Delsarte–Yudin and Cohn–Woo three-point bounds for 29 axes on ℝP³ with the Gaussian core exp(−4r²)

N = 29 undirected axes in ℝ⁴ act as classical particles. Two at an angle θ have the distance r = sin θ. (As unit quaternions they are orientations of a rigid body, and θ is half the rotation angle.) The energy E sums exp(−4r²) over all 406 pairs, and E₀ is its minimum.

Bounds are rounded outwards (lower ones down, upper ones up). The percentages that pairs and triples leave or close come from the printed bounds.

With t = cos²θ, a pair has f(t) = exp(4t − 4). The zonal polynomials of ℝP³ are P₁ = (4t − 1)/3, P₂ = (16t² − 12t + 1)/5, P₃ = (64t³ − 80t² + 24t − 1)/7, P₄ = (256t⁴ − 448t³ + 240t² − 40t + 1)/9, … By the addition theorem, each structure factor S_k = 1 + (2/29) Σ_pairs P_k(t) is a sum of squares. For h = Σ c_k P_k,
E = 420.5 c₀ − 14.5 h(1) + Σ_pairs (f − h) + 14.5 Σ_(k≥1) c_k S_k,
so E₀ ≥ 420.5 c₀ − 14.5 h(1) if h ≤ f and c₁, c₂, … ≥ 0.

Where should h touch f? The uniform moments are ⟨t^j⟩ = 1/4, 1/8, 5/64, 7/128, … If S₁ to S_m vanished, a particle's 28 partners would have Σ t^j = 29⟨t^j⟩ − 1 = 25/4, 21/8, 81/64, 75/128, … up to j = m. Rule m, the Gauss or Radau quadrature for these sums, puts w partners at each root t of a polynomial. As f's derivatives are nonnegative, its Hermite interpolant there is an h ≤ f. Each has c_k ≥ 0, and proves E₀ ≥ 14.5 Σ w f. The last column is the rule's own 1 + Σ w P_(m+1)(t), which no real configuration can make negative. All entries are calculated from the unrounded t and w.
m | polynomial | t (w) | f(t) | lower bound | S_(m+1)
1 | 112t − 25 | 0.223 (28) | 0.04473 | 18.15 | −3.9
2 | t(50t − 21) | 0 (13.12), 0.420 (14.88) | 0.01832, 0.09827 | 24.68 | −1.5
3 | 304t² − 168t + 9 | 0.060 (17.44), 0.493 (10.56) | 0.02329, 0.1313 | 26.004 | 1.0
At m = 4, the rule has a root outside (0, 1). Rule 3 has S₅ = 3.4, S₆ = −1.3, S₇ = 1.4, S₈ = 1.2, S₉ = 1.5. Imposing S_k ≥ 0 up to k = 16 gives 26.058.

For an explicit h of degree 3, round the nodes to 0.05, 0.05, 0.5, 0.5 (doubled where h is tangent). Calculated unrounded and shown to 6 decimals, f's divided differences are
order 0: 0.022371, 0.022371, 0.135335, 0.135335
order 1: 0.089483, 0.251032, 0.541341
order 2: 0.358998, 0.645131
order 3: 0.63585
h = 0.022371 + 0.089483(t − 0.05) + 0.358998(t − 0.05)² + 0.63585(t − 0.05)²(t − 0.5)
= 0.017999 + 0.086965t − 0.022512t² + 0.63585t³
= 0.086602 + 0.32081 P₁ + 0.241344 P₂ + 0.069546 P₃.
Here f − h = (t − 0.05)²(t − 0.5)² f⁽⁴⁾(ξ)/24 ≥ 0, h(1) = 0.7183 and E₀ ≥ 26.00.

Could real particles follow rule 3? Call its shells A, B. The polynomials ℓ_a = Σ ℓ_ak P_k that are 1 on shell a and 0 on the others are 0.5609 − 1.7345 P₁, 0.4391 + 1.7345 P₁. Sums of their products would be uniform averages, so a pair in shell c, at t, would carry 29 Σ ℓ_ak ℓ_bk P_k(t)/n_k − ℓ_a(1)δ_bc − ℓ_b(1)δ_ac triangles with the other sides a and b, where n_k = 1, 9 counts harmonics. The table uses the unrounded t and ℓ.
ab on c | Gram determinant (best signs) | count
AA on A | 0.849 | 9.015
AB on A | 0.472 | 7.423
BB on A | 0.196 | 3.138
AA on B | 0.472 | 12.257
AB on B | 0.196 | 5.182
BB on B | 0.214 | 4.38
The counts aren't all integers.

For three distinct particles x, y, z let u = x·y, v = x·z, p = y·z − uv and q = (1 − u²)(1 − v²). The zonal polynomials of the azimuths about x become Q₀ = 1, Q₁ = p, Q₂ = (3p² − q)/2, Q₃ = (5p³ − 3pq)/2, Q₄ = (35p⁴ − 30p²q + 3q²)/8, Q₅ = (63p⁵ − 70p³q + 15pq²)/8, … Averaged over triples, for i, j of the parity of k, M_k[i, j] = 27⟨u^i v^j Q_k⟩ + ⟨u^(i+j) (1 − u²)^k⟩ is positive semidefinite, by the same addition theorem, and the Gram determinant requires q ≥ p². A semidefinite program adds this up to total degree D, and interval arithmetic verifies its bound.
D | moments | nearest shells t (w) with w > 0.06, uncertified | lower bound | seconds
12 | 33 | 0.0005 (5.1), 0.1 (12.9), 0.5 (10) | no gain | 0.6
16 | 63 | 0.002 (5), 0.09 (12.1), 0.22 (1.1), 0.5 (9.8) | 26.069 | 0.8
20 | 107 | 0.01 (4.8), 0.06 (7.1), 0.15 (6.3), 0.45 (2.5), 0.52 (7.3) | 26.1121 | 3.1
24 | 168 | 0.03 (10.3), 0.13 (7.4), 0.3 (1), 0.5 (8.6), 0.57 (0.7) | 26.1193 | 30
At D = 20 and 24 the partners aren't all resolved into sharp shells. Each t is a group's mean, and the rms spread about the means is 0.03 and 0.02.

The best of 1000 numerical descents has, numerically, 10 kinds of site, with t from 0 to 0.641. Its verified energy gives 26.1193 ≤ E₀ ≤ 26.1961. Random positions average 37.86, so the correlation energy (the amount that the upper bound saves) is 11.66. Pairs alone leave 1.2% of the correlation energy. Triples close 0% of that at D = 12, 8.0% at D = 16, 39.2% at D = 20 and 44.4% at D = 24, leaving 0.66%.

At D = 20 the gain over pairs (uncertified) falls to 88% without M₀, 43% without M₁, 33% without M₂, 15% without M₃, 56% without M₄ and 62% without M₅. It stays above 95% without q ≥ p². These tests don't cover the other constraints. At D = 24, S₁ to S₇ are 0.00017, 0.00059, 0.0048, 1.4, 2.3, 0.23, 0.34 in the relaxed optimum and 0.00041, 0.0025, 0.0053, 1.5, 1.9, 0.28, 0.81 in the trial. On the trial, the certificate's slack comes from M₆ (30%), M₄ (15%), M₅ (15%), M₃ (14%), penalized triangles (10%), M₂ (8%) and smaller terms (8%).